A two-dimensional donor with Rashba coupling, in a Zeeman field

In effective atomic units, H = ½p² + 1.5(σ_xp_y − σ_yp_x) − 2σ_z − 1/r, with Pauli matrices σ. Enclose E, the lowest level with J_z = L_z + σ_z/2 = 3/2, in the 2D continuum.

Bounds, including intermediate ones, are rounded outwards (lower ones down, upper ones up), and each ε up to which W ≥ 0 is proved is rounded down. Gaps and percentages come from the printed numbers.

Without the attraction, H₀ has the lowest band ½p² − √((1.5p_y)² + (1.5p_x)² + 2²). At its minimum the spin makes an angle with the field whose cosine is 8/9, and the energy is E₀ = −1.5²/2 − 2²/4.5 = −145/72.

Absorbing the coupling into a matrix gauge field costs at most (2.25 + 2.25)/2, so the diamagnetic inequality gives E ≥ −2 − 2.25 − 2 = −6.25. Giving 0.175p² to the attraction puts its lowest level in this sector, n = 3/2, at −(2/9)/0.35. Then the band of H₀ − 0.175p² starts at −1.5²/1.3 − 0.65·2²/4.5 ≥ −2.3086. Together, E ≥ −2.9436. From above, the trial function r e^(−λr) with n, m, spin = 3/2, 1, ↑ has ⟨H⟩ = 0.5λ² − (2/3)λ − 2, and λ = 0.67 gives E ≤ −2.2222.

To prove E ≥ ε, show that H − ε has no negative eigenvalue. For a share t of the kinetic energy, write H − ε = [t(p² + λ²)/2 − 1/r] + W. The bracket is diagonal in the Sturmians, which are Coulomb functions with the common exponent λ and ⟨1/r⟩ = 1. Its entries are tλn − 1, with n = radial nodes + |m| + ½, so only the first few are negative. If W ≥ 0, then W ≥ WP(PWP)⁻¹PW for any projector P (Aronszajn), and with P on a few Sturmians that leaves a finite matrix. For one function φ, with w = ⟨s, Wφ⟩ on each Sturmian s, the determinant changes sign, so that one negative eigenvalue is lifted, if ⟨φ, Wφ⟩ + Σw²/(tλn − 1) < 0. Sturmians left out of a table have w = 0.

Take t = 0.301, λ = 2 and ε = −2.833. Then the band of H₀ − 0.1505p² starts at −1.5²/1.398 − 0.699·2²/4.5 ≥ −2.23078. That is at least ε + tλ²/2 = −2.231, so W ≥ 0. For the single Sturmian φ with n, m, spin = 3/2, 1, ↑,
  Wφ = [2.097/r + 0.833 + 1.5(σ_xp_y − σ_yp_x) − 2σ_z]φ.
The table has each operator's element between s and φ at λ = 1. By scaling, w is their sum with the weights 0.833/2 = 0.4165, 1.5 and −2/2 = −1, plus 2.097 for s = φ.
s (n, m, spin) | overlap | σ_xp_y − σ_yp_x | σ_z | w | tλn − 1 | w²/(tλn − 1)
3/2, 1, ↑ | 3/2 | 0 | 3/2 | 1.222 | −0.097 | −15.39
5/2, 1, ↑ | −√3/2 | 0 | −√3/2 | 0.5053 | 0.505 | 0.5056
5/2, 2, ↓ | 0 | √3 | 0 | 2.598 | 0.505 | 13.37
The last column and ⟨φ, Wφ⟩ = 1.222 add up to −0.29 < 0. That lifts the bracket's only negative entry, so E ≥ −2.833.

A mixture φ = Σ c·s does better, at t = 0.2, λ = 2.5 and ε = −2.755. Then the band of H₀ − 0.1p² starts at −1.5²/1.6 − 0.8·2²/4.5 ≥ −2.11737. That covers ε + tλ²/2 = −2.13. With ⟨X⟩ for ⟨s, Xφ⟩ at λ = 2.5,
  w = ⟨s, Wφ⟩ = 2·n·c − 0.37⟨1⟩ + 1.5⟨σ_xp_y − σ_yp_x⟩ − 2⟨σ_z⟩.
s (n, m, spin) | c | ⟨1⟩ | ⟨σ_xp_y − σ_yp_x⟩ | ⟨σ_z⟩ | w | tλn − 1 | w²/(tλn − 1)
3/2, 1, ↑ | 20 | 14.77128 | −12.12436 | 14.77128 | 6.8055 | −0.25 | −185.26
5/2, 1, ↑ | −8 | −15.4939 | 4.47214 | −15.4939 | 3.4288 | 0.25 | 47.027
5/2, 2, ↓ | −7 | −7.89443 | 33.9339 | 7.89443 | 3.0329 | 0.25 | 36.794
7/2, 1, ↑ | 1 | 5.925483 | 4.949747 | 5.925483 | 0.38123 | 0.75 | 0.194
7/2, 2, ↓ | 2 | 5.930495 | −17.88854 | −5.930495 | −3.1661 | 0.75 | 13.366
9/2, 1, ↑ | 0 | −0.77460 | −2.4495 | −0.77460 | −1.8384 | 1.25 | 2.7038
9/2, 2, ↓ | 0 | −1.3856 | 2.7386 | 1.3856 | 1.8494 | 1.25 | 2.7362
Here Σ cw = 81.50 and the last column sums to −82.44. Their total is negative, so E ≥ −2.755.

Now P takes all Sturmians with n ≤ N. The upper bound is Rayleigh–Ritz's in the same shells, with its own λ, and both are checked in interval arithmetic.
N | functions | λ | t | lower | upper | gap/binding | seconds, given λ
3/2 | 1 | 1.9 | 0.32 | −2.837 | −2.22 | 0.85 | 0.009
5/2 | 3 | 1.8 | 0.31 | −2.7498 | −2.721 | 0.040 | 0.009
7/2 | 5 | 1.5 | 0.363 | −2.7433 | −2.7359 | 0.010 | 0.01
11/2 | 9 | 2 | 0.273 | −2.740796 | −2.74052 | 3.8e-4 | 0.01
15/2 | 13 | 2 | 0.273 | −2.7407348 | −2.7407297 | 7.0e-6 | 0.01
21/2 | 19 | 2 | 0.27 | −2.740733767 | −2.740733755 | 1.7e-8 | 0.009
λ and t are only roughly tuned in each row, so a row can do worse than an earlier bound. The binding energy obeys 0.726844866 ≤ E₀ − E ≤ 0.726844879, and relative gaps use its lower end. The earlier lower bounds fall short of the best upper one by 483% (diamagnetic inequality), 28% (shared kinetic energy), 13% (one-function projection) and 2.0% (mixture).

Perturbation theory from −2/9 adds −2 at first order, and −4.5 (|m| = 2) at second order. Its total, −6.72, is below the best lower bound by 547% of the binding energy.

At N = 11/2 and λ = 2, a small t leaves more Sturmians with tλn < 1, and a large t makes W ≥ 0 fail sooner:
t | 1/(tλ) | W ≥ 0 is proved up to ε = | lower
0.03 | 16.7 | −2.0821 | none found
0.07 | 7.14 | −2.1764 | none found
0.2 | 2.50 | −2.5174 | −2.74107
0.273 | 1.83 | −2.7397 | −2.740796
0.54 | 0.926 | −3.9346 | −3.94

The best Ritz function's moments (uncertified), with the first trial's in brackets, are ⟨1/r⟩ ≈ 0.990 (0.447), ⟨r⟩ ≈ 1.25 (2.99), ⟨σ_xp_y − σ_yp_x⟩ ≈ −1.10 (0) and ⟨σ_z⟩ ≈ 0.709 (1.00). The weights of abs(m) = 1 and 2 are 0.8544 and 0.1456.

Varying the Zeeman field:
Zeeman field | E₀ | binding at least | at most
0 | −1.125 | 0.76621 | 0.76623
1 | −97/72 | 0.80896 | 0.80897
2 | −145/72 | 0.72684 | 0.72685
4 | −4 | 0.42992 | 0.42993
8 | −8 | 0.30365 | 0.30366
So the binding energy isn't monotonic in it.

The sector's lowest level of H + gσ_z is concave in g, and its slope is the mean ⟨σ_z⟩. So the chords between lower bounds at ±g and E ≤ −2.740733755 enclose that mean.
g | lower at g | lower at −g | mean ≥ | ≤
0.6 | −2.357230187 | −3.198770191 | 0.63 | 0.77
0.06 | −2.698583415 | −2.783627733 | 0.702 | 0.715
0.006 | −2.736484818 | −2.744990152 | 0.7081 | 0.7094